Effective mass along ∇x from the ground state's density, in a hexagonal lattice with plane group p3

In the infinite continuum, H = −∇² + (∇²√ρ)/√ρ has ground state √ρ, where

ρ = 1 − 0.1 C₁ + 0.2 C₂ + 0.15 C₃ − 0.2 C₄
C₁ = cos x + cos y + cos(x − y)
C₂ = sin x − sin y − sin(x − y)
C₃ = sin(2x − y) − sin(x − 2y) − sin(x + y)
C₄ = cos 2x + cos 2y + cos(2x − 2y)

The coordinates are the phases of the reciprocal basis vectors, in which ∇² = ∂x² + ∂x∂y + ∂y². For small k along ∇x the lowest band is φ|k|². Bound φ = m/m*, which is also a mean-field condensate's superfluid fraction at this density.

Bounds are rounded outwards (lower ones down, upper ones up). Percentages come from the printed numbers.

For periodic u, the state √ρ exp(iκ(x + u)) has energy κ²J, where J = ⟨ρ|∇(x + u)|²⟩ is a mean over the cell. The best u is exact to order κ², so φ = min J. Subdividing the cell proves 0.09 ≤ ρ ≤ 1.97, so φ ≥ 0.09. By Cauchy–Schwarz, any conserved current also gives a lower bound. A uniform one gives φ ≥ 1/⟨1/ρ⟩ ≥ 0.79. At fixed x, ρ averages to 1 − 0.1 cos x + 0.2 sin x − 0.2 cos 2x, so the best u(x) gives the harmonic mean of that, φ ≤ 0.958.

Any u has a residual r = ∇·ρ∇(x + u), and correcting it would lower J by exactly ⟨r (−∇·ρ∇)⁻¹ r⟩. Replacing ρ there by its extremes puts the minimum between J − R/0.09 and J − R/1.97, where R = ⟨r (−∇²)⁻¹ r⟩. These 38 waves are needed, with −∇²f = tf:

wave | t | mean square
f₁ = cos x | 1 | 1/2
f₂ = sin x | 1 | 1/2
f₃ = cos(x − y) | 1 | 1/2
f₄ = sin(x − y) | 1 | 1/2
f₅ = cos y | 1 | 1/2
f₆ = sin y | 1 | 1/2
f₇ = cos(2x − y) | 3 | 1/2
f₈ = cos(x + y) | 3 | 1/2
f₉ = sin 2x | 4 | 1/2
f₁₀ = sin(2x − 2y) | 4 | 1/2
f₁₁ = sin 2y | 4 | 1/2
f₁₂ = sin(2x − y) | 3 | 1/2
f₁₃ = sin(x + y) | 3 | 1/2
f₁₄ = sin(x − 2y) | 3 | 1/2
f₁₅ = cos 2x | 4 | 1/2
f₁₆ = cos(2x − 2y) | 4 | 1/2
f₁₇ = cos 2y | 4 | 1/2
f₁₈ = cos(3x − y) | 7 | 1/2
f₁₉ = sin(3x − y) | 7 | 1/2
f₂₀ = cos(3x − 2y) | 7 | 1/2
f₂₁ = sin(3x − 2y) | 7 | 1/2
f₂₂ = cos(2x + y) | 7 | 1/2
f₂₃ = sin(2x + y) | 7 | 1/2
f₂₄ = cos(2x − 3y) | 7 | 1/2
f₂₅ = cos(x + 2y) | 7 | 1/2
f₂₆ = sin(x + 2y) | 7 | 1/2
f₂₇ = cos(x − 3y) | 7 | 1/2
f₂₈ = cos 3x | 9 | 1/2
f₂₉ = sin 3x | 9 | 1/2
f₃₀ = sin(3x − 3y) | 9 | 1/2
f₃₁ = sin 3y | 9 | 1/2
f₃₂ = sin(4x − 2y) | 12 | 1/2
f₃₃ = sin(2x + 2y) | 12 | 1/2
f₃₄ = cos(4x − y) | 13 | 1/2
f₃₅ = cos(4x − 3y) | 13 | 1/2
f₃₆ = cos(3x + y) | 13 | 1/2
f₃₇ = cos(x + 3y) | 13 | 1/2
f₃₈ = sin 4x | 16 | 1/2

∇x·∇C₁ = −f₂ − 0.5 f₄ − 0.5 f₆, ∇x·∇C₂ = f₁ − 0.5 f₃ − 0.5 f₅, ∇x·∇C₃ = 1.5 f₇ − 1.5 f₈ and ∇x·∇C₄ = −2 f₉ − f₁₀ − f₁₁. So u = 0 has r = 0.2 f₁ + 0.1 f₂ − 0.1 f₃ + 0.05 f₄ − 0.1 f₅ + 0.05 f₆ + 0.225 f₇ − 0.225 f₈ + 0.4 f₉ + 0.2 f₁₀ + 0.2 f₁₁ and R = 0.2²×(1/2)/1 + 0.1²×(1/2)/1 + 0.1²×(1/2)/1 + 0.05²×(1/2)/1 + 0.1²×(1/2)/1 + 0.05²×(1/2)/1 + 0.225²×(1/2)/3 + 0.225²×(1/2)/3 + 0.4²×(1/2)/4 + 0.2²×(1/2)/4 + 0.2²×(1/2)/4 ≈ 0.08438, giving 0.062 ≤ φ ≤ 0.958, which gains nothing from below. Next vary u in f₁, f₇, f₈ and f₉.

−∇·(C₁∇f₁) = (1/4) f₃ + (1/4) f₅ + (3/4) f₇ + (3/4) f₈ + f₁₅
−∇·(C₂∇f₁) = (1/4) f₄ + (1/4) f₆ + f₉ − (3/4) f₁₂ − (3/4) f₁₃
−∇·(C₃∇f₁) = −(1/4) f₄ + (1/4) f₆ − (1/2) f₁₀ + (1/2) f₁₁ + (5/4) f₁₉ − (5/4) f₂₃
−∇·(C₄∇f₁) = −(1/2) f₁ + f₂₀ + f₂₅ + (3/2) f₂₈
−∇·(C₁∇f₇) = (3/4) f₁ + (3/4) f₃ + (3/2) f₁₅ + (3/2) f₁₆ + (9/4) f₁₈ + (9/4) f₂₀
−∇·(C₂∇f₇) = (3/4) f₂ − (3/4) f₄ − (3/2) f₉ + (3/2) f₁₀ + (9/4) f₁₉ − (9/4) f₂₁
−∇·(C₃∇f₇) = (3/4) f₁₃ + (3/4) f₁₄ − (9/4) f₂₉ − (9/4) f₃₀ + 3 f₃₂
−∇·(C₄∇f₇) = (3/2) f₂₂ + (3/2) f₂₄ + 3 f₃₄ + 3 f₃₅
−∇·(C₁∇f₈) = (3/4) f₁ + (3/4) f₅ + (3/2) f₁₅ + (3/2) f₁₇ + (9/4) f₂₂ + (9/4) f₂₅
−∇·(C₂∇f₈) = (3/4) f₂ − (3/4) f₆ − (3/2) f₉ + (3/2) f₁₁ + (9/4) f₂₃ − (9/4) f₂₆
−∇·(C₃∇f₈) = −(3/4) f₁₂ + (3/4) f₁₄ + (9/4) f₂₉ + (9/4) f₃₁ − 3 f₃₃
−∇·(C₄∇f₈) = (3/2) f₁₈ + (3/2) f₂₇ + 3 f₃₆ + 3 f₃₇
−∇·(C₁∇f₉) = f₂ + (3/2) f₁₂ + (3/2) f₁₃ + (5/2) f₁₉ + (5/2) f₂₃ + 3 f₂₉
−∇·(C₂∇f₉) = f₁ − (3/2) f₇ − (3/2) f₈ + (5/2) f₁₈ + (5/2) f₂₂ − 3 f₂₈
−∇·(C₃∇f₉) = −(1/2) f₃ + (1/2) f₅ + 2 f₂₀ − 2 f₂₅ − (7/2) f₃₄ + (7/2) f₃₆
−∇·(C₄∇f₉) = f₁₀ + f₁₁ + 3 f₃₂ + 3 f₃₃ + 4 f₃₈

With coefficients c₁, c₇, c₈ and c₉, J = 1 − 0.2 c₁ − 0.225 c₇ + 0.225 c₈ − 0.4 c₉ + 0.55 c₁² − 0.075 c₁c₇ − 0.075 c₁c₈ + 0.2 c₁c₉ + 1.5 c₇² − 0.3 c₇c₉ + 1.5 c₈² − 0.3 c₈c₉ + 2 c₉². Near its minimum, u = 0.17 f₁ + 0.09 f₇ − 0.06 f₈ + 0.09 f₉ has J ≈ 0.948 and
r = −0.00275 f₁ + 0.1045 f₂ − 0.08225 f₃ + 0.061375 f₄ − 0.107 f₅ + 0.026125 f₆ − 0.00525 f₇ − 0.00525 f₈ + 0.015 f₉ + 0.20375 f₁₀ + 0.22325 f₁₁ + 0.03225 f₁₂ + 0.028875 f₁₃ − 0.003375 f₁₄ + 0.0215 f₁₅ + 0.0135 f₁₆ − 0.009 f₁₇ − 0.04275 f₁₈ − 0.049875 f₁₉ + 0.02725 f₂₀ + 0.0405 f₂₁ − 0.0315 f₂₂ + 0.081375 f₂₃ + 0.027 f₂₄ + 0.0475 f₂₅ − 0.027 f₂₆ − 0.018 f₂₇ + 0.105 f₂₈ + 0.077625 f₂₉ + 0.030375 f₃₀ + 0.02025 f₃₁ + 0.0135 f₃₂ + 0.027 f₃₃ + 0.10125 f₃₄ + 0.054 f₃₅ − 0.08325 f₃₆ − 0.036 f₃₇ + 0.072 f₃₈.
Then R ≈ 0.0320 (its largest parts being 19% from f₁₁, 18% from f₅ and 17% from f₂), so 0.59 ≤ φ ≤ 0.94. The best u has the symmetry of ∇x·∇ρ, and all such waves up to a cutoff give:

symmetrized waves in u | J ≤ | φ ≥ | φ ≤ | width/(1 − φ) | time
18 with t ≤ 4 | 0.919 | 0.847 | 0.916 | 77% | 1 ms
42 with t ≤ 12 | 0.914 | 0.888 | 0.913 | 28% | 1 ms
96 with t ≤ 27 | 0.9104 | 0.9083 | 0.9103 | 2.2% | 2 ms
222 with t ≤ 61 | 0.91007 | 0.90988 | 0.91006 | 0.20% | 4 ms
378 with t ≤ 103 | 0.910034 | 0.910013 | 0.910033 | 0.022% | 9 ms

So 1.098861 ≤ m*/m ≤ 1.098886. Second order in ρ − 1 gives 1 − 0.08438, which is provably too high, by about 6.2% of 1 − φ.

Changing the modulation gives:

ρ | second order | certified φ
1 − 0.05 C₁ + 0.1 C₂ + 0.075 C₃ − 0.1 C₄ | 0.9789 | [0.9791, 0.9792]
1 + 0.05 C₁ − 0.1 C₂ − 0.075 C₃ + 0.1 C₄ | 0.9789 | [0.9770, 0.9771]
1 + 0.2 C₂ + 0.15 C₃ − 0.2 C₄ | 0.9231 | [0.9218, 0.9219]
1 − 0.1 C₁ + 0.15 C₃ − 0.2 C₄ | 0.9456 | [0.9343, 0.9344]
1 − 0.1 C₁ + 0.2 C₂ − 0.2 C₄ | 0.9325 | [0.9305, 0.9306]
1 − 0.1 C₁ + 0.2 C₂ + 0.15 C₃ | 0.9456 | [0.9440, 0.9441]